Extended Bose–Hubbard model on the plaquette square lattice at fixed chemical potential: moment bootstrap

Each site of the infinite plaquette square lattice (disjoint 2×2 plaquettes, joined by link bonds) holds any number of bosons, n = b†b. A site has 2 plaquette bonds and 2 link bonds.
H = −Σ_plaquette (b_i†b_j + h.c.) − ¼ Σ_link (b_i†b_j + h.c.) + (3/2) Σ_plaquette n_i n_j + (3/8) Σ_link n_i n_j + 5 Σ n_i(n_i − 1) − 13 Σ n_i.
Bound e, the lowest energy per site over all particle numbers.

Bounds and proved ranges are rounded outwards (lower ends down, upper ends up). Gaps come from the rounded bounds.

For a first lower bound, dropping (b_i − b_j)†(b_i − b_j) ≥ 0 and n_i n_j ≥ 0 from every bond leaves 5n(n − 1) − (31/2)n on each site. For n = 0, 1, 2, … this convex function starts 0, −31/2, −21, −33/2, −2, so e ≥ −21.

Trial states give the upper bounds −12.273 from a mean-field product with ⟨n⟩ = 1.37 and |⟨b⟩| = 0.93; −12.576 from a product of clusters of 4 sites.

The bootstrap works with the moments of a large periodic lattice's ground state, which stays a ground state when averaged over the space group, complex conjugation and the global phase. Let 1 be a neighbour of site 0 across a plaquette bond and 2 be a neighbour across a link bond, and average over the choices. Then
e = −13⟨n⟩ + 5⟨b†²b²⟩ − 2⟨b₀†b₁⟩ − ½⟨b₀†b₂⟩ + (3/2)⟨n₀n₁⟩ + (3/8)⟨n₀n₂⟩.
Minimizing this under constraints that the ground state obeys gives a lower bound. For any operators O, the matrix ⟨O†O′⟩ is positive (positivity), and ⟨[H, O]⟩ = 0 (stationarity). As no O can lower the energy, the matrix G(O, O′) = ½⟨O†[H, O′] + O′†[H, O]⟩ is positive too (stability). For example,
G(b, b) = 13⟨n⟩ − 10⟨b†²b²⟩ + 2⟨b₀†b₁⟩ + ½⟨b₀†b₂⟩ − 3⟨n₀n₁⟩ − ¾⟨n₀n₂⟩
G(b†, b†) = −13 + (43/4)⟨n⟩ + 10⟨b†²b²⟩ − 2⟨b₀†b₁⟩ − ½⟨b₀†b₂⟩ + 3⟨n₀n₁⟩ + ¾⟨n₀n₂⟩
G(n, n) = 2⟨b₀†b₁⟩ + ½⟨b₀†b₂⟩
G(b², b²) = 16⟨b†²b²⟩ − 20⟨b†³b³⟩ + 4⟨b₀†²b₀b₁⟩ + ⟨b₀†²b₀b₂⟩ − 6⟨b₀†²b₁†b₀²b₁⟩ − (3/2)⟨b₀†²b₂†b₀²b₂⟩
G(b†b², b†b²) = 3⟨b†²b²⟩ − 17⟨b†³b³⟩ − 10⟨b†⁴b⁴⟩ + 4⟨b₀†²b₀b₁⟩ + ⟨b₀†²b₀b₂⟩ − 3⟨b₀†²b₁†b₀²b₁⟩ − ¾⟨b₀†²b₂†b₀²b₂⟩ + 2⟨b₀†³b₀²b₁⟩ + ½⟨b₀†³b₀²b₂⟩ − 3⟨b₀†³b₁†b₀³b₁⟩ − ¾⟨b₀†³b₂†b₀³b₂⟩
G(b†², b†²) = −32 + 71⟨n⟩ + 104⟨b†²b²⟩ + 20⟨b†³b³⟩ − 8⟨b₀†b₁⟩ − 2⟨b₀†b₂⟩ + 24⟨n₀n₁⟩ + 6⟨n₀n₂⟩ − 4⟨b₀†²b₀b₁⟩ − ⟨b₀†²b₀b₂⟩ + 6⟨b₀†²b₁†b₀²b₁⟩ + (3/2)⟨b₀†²b₂†b₀²b₂⟩
G(b, b†b²) = 3⟨b†²b²⟩ − 10⟨b†³b³⟩ + 2⟨b₀†²b₀b₁⟩ + ½⟨b₀†²b₀b₂⟩ − 3⟨b₀†²b₁†b₀²b₁⟩ − ¾⟨b₀†²b₂†b₀²b₂⟩

The first rung is positivity for the operators 1, b₀², b₀³, and b, b† and n on site 0 and its 4 neighbours. Later rungs add stationarity and stability, which grow with the moments in use, and these groups of operators with their adjoints (not counting any that the first rung has):
hops (8 operators): b_i†b_j, n_j on bonds at site 0
far (40 operators): b within three steps
two-step (28 operators): b_i†b_k for two-step paths that contain site 0
cubics (42 operators): b_i, n_i b_i, n_i b_j, b_i†b_j² on the hops' bonds
pairs (17 operators): b_i², b_i b_j there
quartics (25 operators): b_i†²b_i², b_i†²b_i b_j, n_i n_j there
integers: ⟨O†(n₀ − m)(n₀ − m − 1)O′⟩ is positive, for m = 0…3 and O of degree 2 or less
Each dual certificate is checked in interval arithmetic. Its residual is controlled by a priori bounds ⟨b†ᵏbᵏ⟩ ≤ 2.6, 4.0, 4.5, 3.2, … for k = 1, 2, …, which follow from G(bᵏ, bᵏ) ≥ 0.

Each row keeps the earlier constraints. Where there was a choice, the first column shows the gap that each candidate would leave, and the best was taken. Gaps to −12.576 are relative to the size of the best trial state's hopping energy, which is 2.39.
gap if added | added | moments | largest matrix | e ≥ | gap | seconds (other candidates excluded)
– | first rung | 15 | 6 | −15.282 | 113% | 0.03
– | stationarity and stability | 46 | 6 | −15.282 | 113% | 0.03
hops 29%, far 113%, two-step 69%, cubics 48%, pairs 113%, quartics 82%, integers 81% | hops | 201 | 14 | −13.258 | 29% | 0.09
far 28%, two-step 22%, cubics 23%, pairs 24%, quartics 16%, integers 28% | quartics | 445 | 39 | −12.963 | 16% | 0.4
far 16%, two-step 12%, cubics 16%, pairs 16%, integers 15% | two-step | 587 | 67 | −12.864 | 12% | 0.6
far 12%, cubics 12%, pairs 12%, integers 11% | integers | 631 | 67 | −12.843 | 11% | 1
far 11%, cubics 11%, pairs 11% | cubics | 1418 | 67 | −12.832 | 11% | 5
far 9.0%, pairs 11% | far | 2922 | 67 | −12.792 | 9.0% | 31
– | pairs | 2922 | 67 | −12.792 | 9.0% | 31
The last rung has 206 stationarity equations. Its gap is 21% without stability, 14% without hops, 12% without quartics, 11% without cubics, 11% without two-step, 11% without far, 9.9% without integers, 9.2% without stationarity and still 9.0% without pairs.

Some optimal moments of the first and last rungs follow. They are uncertified, and quantities at an optimum use their unrounded values. Extremizing a moment on the last rung, with the energy held below the best trial state's, proves a range for it. A dash marks a first-rung moment that isn't in e, or a range that wasn't calculated.
moment | first rung | last rung | proved range
⟨n⟩ | 1.49 | 1.40 | 1.24 to 1.55
⟨b†²b²⟩ | 0.73 | 0.88 | 0.56 to 1.19
⟨b₀†b₁⟩ | 1.49 | 1.03 | 0.77 to 1.19
⟨b₀†b₂⟩ | 1.491 | 0.798 | –
⟨n₀n₁⟩ | 2.223 | 1.824 | –
⟨b†³b³⟩ | – | 0.109 | –
At the last optimum, G(b, b†b²)² ≤ G(b, b) G(b†b², b†b²) reads 0.200² ≤ 4.94 × 1.55. The density is strictly between 1 and 2, which excludes a Mott insulator of integer filling. In all, −12.792 ≤ e ≤ −12.576. Fitted to the last rung's moments, the operator A ≈ b₀ + 1.22n₀b₀ − 1.19 Σ_plaquette b_j − 0.18 Σ_link b_j + 0.39n₀ Σ_plaquette b_j − 0.0004n₀ Σ_link b_j − 0.19 Σ_plaquette n_j b_j − 0.034 Σ_link n_j b_j has ⟨A†A⟩ = 0.083 before rounding, against 1.4 for its first term alone, so its square is a nearly tight constraint.

With stationarity, stability, hops, quartics and two-step added, at other chemical potentials:
coefficient of Σ n | e ≥ | trial state's e | ⟨n⟩
−8 | −6.84 | −6.62 | 0.85 to 1.18
−21/2 | −9.60 | −9.35 | 1.00 to 1.38
−31/2 | −16.66 | −16.30 | 1.38 to 1.77
−18 | −20.91 | −20.52 | 1.57 to 1.95